Weighted cluster bounds for the extended Hubbard model on the zigzag ladder at n = 1

Spin-½ electrons move on an infinite one-dimensional lattice. The bonds are of two types:
  α (first neighbours): j–(j+1), with t = 1, V = 2
  β (second neighbours): j–(j+2), with t = 0.8, V = 1.6
Each site has four bonds.

  H = Σ_bonds [−t T_ij + V q_i q_j] + Σ_sites (U/2) q_i²,

with T_ij = Σ_σ (c†_iσ c_jσ + h.c.) and q_i = n_i − 1. Here U = 4. There is n = 1 electron per site, and e is the ground-state energy per site. How well do clusters of 2 to 8 sites bound e from below?

Bounds are rounded outwards (lower ones down, upper ones up), and levels are rounded down unless marked “about”. Unless stated otherwise, gaps and percentages come from the printed numbers.

Single bonds. Sharing each site's terms equally among its bonds writes H as a sum of two-site operators h.
  α, 1 per cell: h = −T_12 + 2 q_1 q_2 + 0.5(q_1² + q_2²). Its covalent and even ionic singlets form [[0, −2], [−2, −1]]. With N = 0 to 4 electrons the lowest levels are 3, −0.5, −0.5 − 0.5√17 ≥ −2.5616, −0.5 and 3.
  β, 1 per cell: h = −0.8 T_12 + 1.6 q_1 q_2 + 0.5(q_1² + q_2²). Its covalent and even ionic singlets form [[0, −1.6], [−1.6, −0.6]]. The levels are 2.6, −0.3, −0.3 − 0.1√265 ≥ −1.9279, −0.3 and 2.6.
The minima add, so e ≥ −2.5616 − 1.9279 = −4.4895.

Upper bounds come from trial states. Uncorrelated sites, filled at random so as to minimize just the on-site terms, have energy 0. A Hartree–Fock state in a quadrupled cell (local spins up to 0.26, hardly any net spin) gives e ≤ −0.7756. Matrix-product states of bond dimension 16, 40 and 100 give e ≤ −0.8459, −0.8746 and −0.8832. A gap is the distance from a lower bound to −0.8832, relative to the energy 0.8832 gained over the uncorrelated sites.

Anderson's clusters. Averaging a ground state over the lattice's symmetries keeps its energy and gives equivalent terms equal means. So if a cluster operator h has the same total coefficient, for each type of term, as one cell of H − μ Σ q_i, then e = ⟨h⟩, which is at least the lowest level λ of h over all sectors of particle number and Sᶻ. Each bound has its own best μ, and a cluster's means refer to a mixture of the lowest states of h with the right density. The table gives the lower bound on e when each total is shared equally, and when the shares are optimized.
row | sites | shape | bonds | largest sector | equal weights | optimized | gap | seconds
(a) | 0 1 2 | triangle | 2α 1β | 9 | −2.0537 | −1.7790 | 101% | <0.1
(b) | 0 1 2 3 | two triangles | 3α 2β | 36 | −1.6545 | −1.4426 | 63% | <0.1
(c) | 0 1 2 3 4 | three triangles | 4α 3β | 100 | −1.3566 | −1.1533 | 31% | 0.1
(d) | 0 1 2 3 4 5 | four triangles | 5α 4β | 400 | −1.2257 | −1.0670 | 21% | 0.3
(e) | 0 1 2 3 4 5 6 | five triangles | 6α 5β | 1225 | −1.1798 | −1.0203 | 16% | 1
(f) | 0 1 2 3 4 5 6 7 | six triangles | 7α 6β | 4900 | −1.1636 | −1.0061 | 14% | 8
Optimized, (c) with 5 sites beats every equal-weight row.

Number the sites as listed, from 1. Row (a) has bonds α 12 23, β 13. Its optimized weights, at μ = 1.03, round to
  h = −(T_12 + T_23)/2 − 0.8 T_13 + 2.21(q_1² + q_3²)/2 − 0.21 q_2² + 2(q_1 q_2 + q_2 q_3)/2 + 1.6 q_1 q_3 − 0.83(q_1 + q_3)/2 − 0.2 q_2.
With 0, 1, 2, … electrons the lowest levels are about 6.63, 1.55, −1.776, −1.780, −1.737, 0.48, 4.57. The proved minimum gives e ≥ −1.7805. A separate certificate, not shown, has less rounded coefficients, and its own minimum over all particle numbers gives −1.7790.

Row (c) has bonds α 12 23 34 45, β 13 24 35. Its optimized weights, at μ = 0.5, round to
  h = −0.29(T_12 + T_45)/2 − 0.71(T_23 + T_34)/2 − 0.5(T_13 + T_35)/2 − 0.3 T_24 + 0.29(q_1² + q_5²)/2 + 0.67(q_2² + q_4²)/2 + 1.04 q_3² + 0.43(q_1 q_2 + q_4 q_5)/2 + 1.57(q_2 q_3 + q_3 q_4)/2 + 1.23(q_1 q_3 + q_3 q_5)/2 + 0.37 q_2 q_4 + 0.06(q_1 + q_5)/2 − 0.29(q_2 + q_4)/2 − 0.27 q_3.
The levels are about 6.10, 1.83, −0.68, −1.154, −1.154, −1.153, −1.153, −0.95, −0.47, 1.39, 5.10. The proved minimum gives e ≥ −1.1540. A separate certificate with less rounded coefficients gives −1.1533.

Row (d) has bonds α 12 23 34 45 56, β 13 24 35 46. Its optimized weights, at μ = 0.62, round to
  h = −0.25(T_12 + T_56)/2 − 0.44(T_23 + T_45)/2 − 0.31 T_34 − 0.37(T_13 + T_46)/2 − 0.43(T_24 + T_35)/2 + 0.16(q_1² + q_6²)/2 + 0.45(q_2² + q_5²)/2 + 1.39(q_3² + q_4²)/2 + 0.1(q_1 q_2 + q_5 q_6)/2 + 1.06(q_2 q_3 + q_4 q_5)/2 + 0.84 q_3 q_4 + 0.51(q_1 q_3 + q_4 q_6)/2 + 1.09(q_2 q_4 + q_3 q_5)/2 − 0.11(q_1 + q_6)/2 − 0.14(q_2 + q_5)/2 − 0.37(q_3 + q_4)/2.
The levels are about 6.22, 2.75, 0.28, −0.65, −1.02, −1.063, −1.070, −1.069, −1.02, −0.74, 0.01, 1.98, 4.98. The proved minimum gives e ≥ −1.0703. A separate certificate with less rounded coefficients gives −1.0670.

Row (e) has bonds α 12 23 34 45 56 67, β 13 24 35 46 57. In its certificate, at μ = 0.71, h is the sum over rows of the coefficient times the average of the operators.
operators | equal share | mean at equal shares (uncertified) | optimized coefficient, rounded
T_ij on α bonds, total −1:
  T_12, T_67 | 1/3 | 1.30 | −0.15
  T_23, T_56 | 1/3 | 0.71 | −0.36
  T_34, T_45 | 1/3 | 0.54 | −0.49
T_ij on β bonds, total −0.8:
  T_13, T_57 | 2/5 | 0.80 | −0.26
  T_24, T_46 | 2/5 | 0.75 | −0.31
  T_35 | 1/5 | 0.92 | −0.23
q_i², total 2:
  q_1², q_7² | 2/7 | 0.40 | 0.1
  q_2², q_6² | 2/7 | 0.47 | 0.3
  q_3², q_5² | 2/7 | 0.45 | 0.99
  q_4² | 1/7 | 0.50 | 0.61
q_i q_j on α bonds, total 2:
  q_1 q_2, q_6 q_7 | 1/3 | −0.26 | 0.04
  q_2 q_3, q_5 q_6 | 1/3 | −0.04 | 0.63
  q_3 q_4, q_4 q_5 | 1/3 | −0.12 | 1.33
q_i q_j on β bonds, total 1.6:
  q_1 q_3, q_5 q_7 | 2/5 | −0.16 | 0.28
  q_2 q_4, q_4 q_6 | 2/5 | −0.22 | 0.8
  q_3 q_5 | 1/5 | −0.17 | 0.52
q_i, total −0.71:
  q_1, q_7 | 2/7 | 0.22 | −0.06
  q_2, q_6 | 2/7 | −0.26 | −0.19
  q_3, q_5 | 2/7 | −0.13 | −0.29
  q_4 | 1/7 | 0.35 | −0.17
The levels are about 6.31, 3.16, 0.88, −0.05, −0.62, −0.91, −1.020, −1.020, −1.022, −0.96, −0.88, −0.48, 0.50, 2.18, 4.89. The proved minimum gives e ≥ −1.0217. A separate certificate with less rounded coefficients gives −1.0203. Equal weights let ⟨T_12⟩ exceed ⟨T_34⟩ by 0.76, and the optimum brings both to about 0.68.

Reweighting (e) gains 0.1595, or 54% of its gap at equal weights. By the unrounded bounds of separate runs, reweighting only T_ij gives 42% of that gain, only q_i q_j gives 24%, only q_i gives 22% and only q_i² gives 4%. Reweighting all but T_ij gives 77%, all but q_i q_j gives 73%, all but q_i gives 92% and all but q_i² gives 57%.

The gap 0.1371 of (e) splits among the terms of H by the difference of their uncertified means:
term | coefficient per site | mean in the bound | in the best trial state | part of the gap
T_ij on α bonds | −1 | 0.676 | 0.772 | −0.096
T_ij on β bonds | −0.8 | 0.912 | 0.644 | 0.214
q_i² | 2 | 0.399 | 0.375 | −0.048
q_i q_j on α bonds | 2 | −0.093 | −0.098 | −0.010
q_i q_j on β bonds | 1.6 | −0.142 | −0.094 | 0.077

Result: −1.0061 ≤ e ≤ −0.8832, a gap of 14%. The lower bound comes from row (f), by a separate certificate that is not shown. The best mean-field energy found, −0.7756, is too high by 0.1076 to 0.2305.